Density-matrix bounds for H₂PCH⁺ as the P–H2 bond stretches, (7e, 7o)

The model geometry is planar Cs, with these bond lengths in Å: C–P 1.61; C–H1 1.08; P–H2 1.40; P–H3 1.41. Angles: H2–P–C 119°, H3–P–C 122°, H1–C–P 159°. Dihedral: H2–P–C–H1 180°. From there P–H2 is set to r = 1.2, 1.4, 1.7, 2, 2.4, 2.8 and 3.5 Å, the pieces moving rigidly. At each point H is the Coulomb Hamiltonian of 7 electrons in the 7 natural orbitals of a ²A′ CASSCF/cc-pVDZ solution, with 8 inner orbitals (7 a′, 1 a″) kept full. This finite model is defined by its integrals in double precision, and its lower bounds say nothing about the continuum.

Orbitals at 1.4 Å (Cs labels; main atomic weights):
1 (a′): σ(C–H1); H1 1s 31%, C 2s 27%, C 2p 25%
2 (a′): σ(P–H2); H2 1s 37%, P 3p 31%
3 (a″): π(C–P); P 3p 57%, C 2p 42%
4 (a′): C 2p
5 (a″): π*(C–P); C 2p 56%, P 3p 43%
6 (a′): σ*(P–H2); H2 1s 40%, P 3s 15%, H1 1s 15%
7 (a′): σ*(C–H1); H1 1s 43%, C 2p 16%, C 2s 15%

E(r) is H's lowest doublet eigenvalue, in millihartree (mEh) from −379.950 hartree. The correlation energy will mean its depth below Φ, the high-spin determinant of these orbitals with most weight in that state. How do the lower bounds hold up along this path, and what do they prove about its shape?

Energy bounds are rounded outwards (lower ones down, upper ones up). The gaps and percentages that follow come from the printed numbers.

⟨H⟩ is linear in the one- and two-electron density matrices (the moments), so its minimum under conditions that every state obeys is a lower bound, here certified in interval arithmetic. The minimizing moments are called the optimum. With annihilators a, occupations n = a†a and their total N, ⟨B†B⟩ ≥ 0 for any linear combination B of monomials aa (D), a†a† (Q) or a†a (G). For aaa (T1) or a†aa (T2), the three-electron terms cancel in ⟨B†B + BB†⟩ ≥ 0. With S_z = S = 1/2, the sum rules are ⟨X(N↑ − 4)⟩ = ⟨X(N↓ − 3)⟩ = ⟨XS₊⟩ = 0 for X = 1 or a†a.

Full CI gives the trial state Ψ (²A′), which is numerically exact, so the gaps below are the lower bounds' own slack.
r | natural occupations | weight of Φ | correlation energy | E ≤
1.2 Å | 1.99 1.98 1.88 1.00 0.13 0.02 0.01 | 0.91 | 64.6 | −40.894
1.4 Å | 1.98 1.98 1.88 1.00 0.13 0.02 0.02 | 0.91 | 68.3 | −68.559
1.7 Å | 1.98 1.95 1.87 1.00 0.13 0.05 0.02 | 0.89 | 77.2 | −47.500
2 Å | 1.98 1.90 1.87 1.00 0.13 0.11 0.02 | 0.86 | 92.3 | −10.395
2.4 Å | 1.98 1.87 1.79 0.99 0.22 0.13 0.02 | 0.77 | 138 | 24.595
2.8 Å | 1.98 1.87 1.82 1.00 0.19 0.13 0.02 | 0.83 | 117 | 30.359
3.5 Å | 1.98 1.87 1.83 1.00 0.18 0.13 0.02 | 0.85 | 114 | 29.390

Lower bounds, with each gap as a share of the correlation energy:
r | DQ | DQG | DQG+T1 | DQG+T1+T2
1.2 Å | −207.8 (258%) | −48.32 (11%) | −41.961 (1.7%) | −40.971 (0.12%)
1.4 Å | −351 (414%) | −76.45 (12%) | −69.730 (1.7%) | −68.653 (0.14%)
1.7 Å | −473 (551%) | −56.63 (12%) | −49.075 (2.0%) | −47.661 (0.21%)
2 Å | −518 (550%) | −21.19 (12%) | −12.73 (2.5%) | −10.711 (0.34%)
2.4 Å | −530 (402%) | 11.47 (9.5%) | 20.59 (2.9%) | 23.665 (0.67%)
2.8 Å | −523 (473%) | 18.22 (10%) | 26.22 (3.5%) | 28.932 (1.2%)
3.5 Å | −497 (462%) | 17.83 (10%) | 25.37 (3.5%) | 27.964 (1.3%)
mean seconds | 0.5 | 0.8 | 1.6 | 11

Next is the DQG optimum, uncertified. An eigenvalue is the least value of a condition's mean square over B with coefficients of norm 1 (– if above −10⁻⁵).
r | DQG gap | largest difference from Ψ's occupations | T1 eigenvalue | T2 eigenvalue | gap closed by T1
1.2 Å | 7.426 | 0.0066 | −0.0053 | −0.0074 | 86%
1.4 Å | 7.891 | 0.0079 | −0.0072 | −0.0091 | 85%
1.7 Å | 9.13 | 0.012 | −0.011 | −0.014 | 83%
2 Å | 10.795 | 0.019 | −0.016 | −0.023 | 78%
2.4 Å | 13.125 | 0.030 | −0.019 | −0.026 | 69%
2.8 Å | 12.139 | 0.030 | −0.015 | −0.023 | 66%
3.5 Å | 11.56 | 0.026 | −0.015 | −0.023 | 65%

At 1.4 Å, Ψ has the leading weights |2221000⟩ 0.907, |2201200⟩ 0.050, |2211100⟩ 0.017 (digits are occupations of that point's natural orbitals, in order). The DQG optimum violates T1, for example on orbitals 1 [σ(C–H1)], 3 [π(C–P)] and 5 [π*(C–P)]. Take B₁ = a₅↓a₁↓a₁↑ and B₂ = a₅↓a₃↓a₃↑ (braces are anticommutators).
rounded mean of | Ψ | DQG
{B₁†, B₁} = n₁↑n₁↓n₅↓ + (1−n₁↑)(1−n₁↓)(1−n₅↓) = 1 − n₁↑ − n₁↓ − n₅↓ + n₁↑n₁↓ + n₁↑n₅↓ + n₁↓n₅↓ | 0.0591 | 0.0577
{B₂†, B₂} = n₃↑n₃↓n₅↓ + (1−n₃↑)(1−n₃↓)(1−n₅↓) | 0.0007 | −0.0004
{B₁†, B₂} = [n₅↓ + (1−n₅↓)]a†₁↑a†₁↓a₃↓a₃↑ = a†₁↑a†₁↓a₃↓a₃↑ | 0.0052 | 0.0093
The last column's −0.0004 for B₂ is already impossible, and the cross term makes it worse. For B = B₁ − 4B₂, ⟨B†B + BB†⟩ = 0.0577 − 16×0.0004 − 8×0.0093 = −0.0231, against 0.0287 in Ψ. Alone, this 2×2 block gives E ≥ −76.39, closing 0.8% of the gap.

That optimum also violates T2, for example on orbitals 1 [σ(C–H1)], 3 [π(C–P)], 6 [σ*(P–H2)] and 7 [σ*(C–H1)]. Take B₁ = a†₃↓a₆↑a₁↑ and B₂ = a†₃↓a₇↑a₁↑.
rounded mean of | Ψ | DQG
{B₁†, B₁} = n₁↑(1−n₃↓)n₆↑ + (1−n₁↑)n₃↓(1−n₆↑) = n₃↓ − n₁↑n₃↓ + n₁↑n₆↑ − n₃↓n₆↑ | 0.0059 | 0.0038
{B₂†, B₂} = n₁↑(1−n₃↓)n₇↑ + (1−n₁↑)n₃↓(1−n₇↑) | 0.0035 | 0.0016
{B₁†, B₂} = [n₁↑(1−n₃↓) − (1−n₁↑)n₃↓]a†₆↑a₇↑ = (n₁↑ − n₃↓)a†₆↑a₇↑ | 0.0025 | 0.0053
In the last column the cross term's size exceeds the Cauchy–Schwarz limit √(0.0038×0.0016) = 0.0025. For B = B₁ − B₂, ⟨B†B + BB†⟩ = 0.0038 + 0.0016 − 2×0.0053 = −0.0052, against 0.0044 in Ψ. Alone, this 2×2 block gives E ≥ −76.39, closing 0.8% of the gap.

At 2.4 Å, where the DQG gap is largest in mEh, Ψ has the leading weights |2221000⟩ 0.768, |2211100⟩ 0.094, |2201200⟩ 0.037. The DQG optimum violates T1, for example on orbitals 2 [π(C–P)] and 6 [π*(C–P)]. For B = a₆↓a₂↓a₂↑, {B†, B} = n₂↑n₂↓n₆↓ + (1−n₂↑)(1−n₂↓)(1−n₆↓) = 1 − n₂↑ − n₂↓ − n₆↓ + n₂↑n₂↓ + n₂↑n₆↓ + n₂↓n₆↓ has the mean 0.002 in Ψ, but −0.006 in that optimum. Alone, this inequality gives E ≥ 11.59, closing 0.9% of the gap.

That optimum also violates T2, for example on orbitals 1 [σ(C–H1)], 2 [π(C–P)] and 7 [σ*(C–H1)]. For B = a†₂↓a₇↑a₁↑, {B†, B} = n₁↑(1−n₂↓)n₇↑ + (1−n₁↑)n₂↓(1−n₇↑) = n₂↓ − n₁↑n₂↓ + n₁↑n₇↑ − n₂↓n₇↑ has the mean 0.001 in Ψ, but −0.003 in that optimum. Alone, this inequality gives E ≥ 11.52, closing 0.4% of the gap.

At 3.5 Å, Ψ has the leading weights |2221000⟩ 0.847, |2201200⟩ 0.054, |2111110⟩ 0.041. The DQG optimum violates T1, for example on orbitals 2 [π(C–P)], 3 [in-plane π(C–P)] and 6 [π*(C–P)]. Take B₁ = a₆↑a₃↓a₂↑ and B₂ = a₆↓a₃↑a₂↑.
rounded mean of | Ψ | DQG
{B₁†, B₁} = n₂↑n₃↓n₆↑ + (1−n₂↑)(1−n₃↓)(1−n₆↑) = 1 − n₂↑ − n₃↓ − n₆↑ + n₂↑n₃↓ + n₂↑n₆↑ + n₃↓n₆↑ | 0.013 | 0.007
{B₂†, B₂} = n₂↑n₃↑n₆↓ + (1−n₂↑)(1−n₃↑)(1−n₆↓) | 0.005 | −0.002
{B₁†, B₂} = [n₂↑ + (1−n₂↑)]a†₃↓a†₆↑a₆↓a₃↑ = a†₃↓a†₆↑a₆↓a₃↑ | 0.006 | 0.010
The last column's −0.002 for B₂ is already impossible, and the cross term makes it worse. For B = B₁ − B₂, ⟨B†B + BB†⟩ = 0.007 − 0.002 − 2×0.010 = −0.015, against 0.006 in Ψ. Alone, this 2×2 block, the better of two tried, gives E ≥ 18.04, closing 1.8% of the gap.

One point's lower bound and another's upper bound enclose E(3.5 Å) − E(1.4 Å), which the trial energies put at 97.949.
conditions | at least | at most | width over that
DQG | 17.83 − (−68.559) = 86.389 | 29.390 − (−76.45) = 105.84 | 20%
DQG+T1 | 25.37 − (−68.559) = 93.929 | 29.390 − (−69.730) = 99.12 | 5.3%
DQG+T1+T2 | 27.964 − (−68.559) = 96.523 | 29.390 − (−68.653) = 98.043 | 1.6%
DQG proves that 1.4 Å is the lowest of these points in this orbital space, whereas DQ cannot rule out 1.2 Å, 1.7 Å, 2 Å, 2.4 Å, 2.8 Å or 3.5 Å.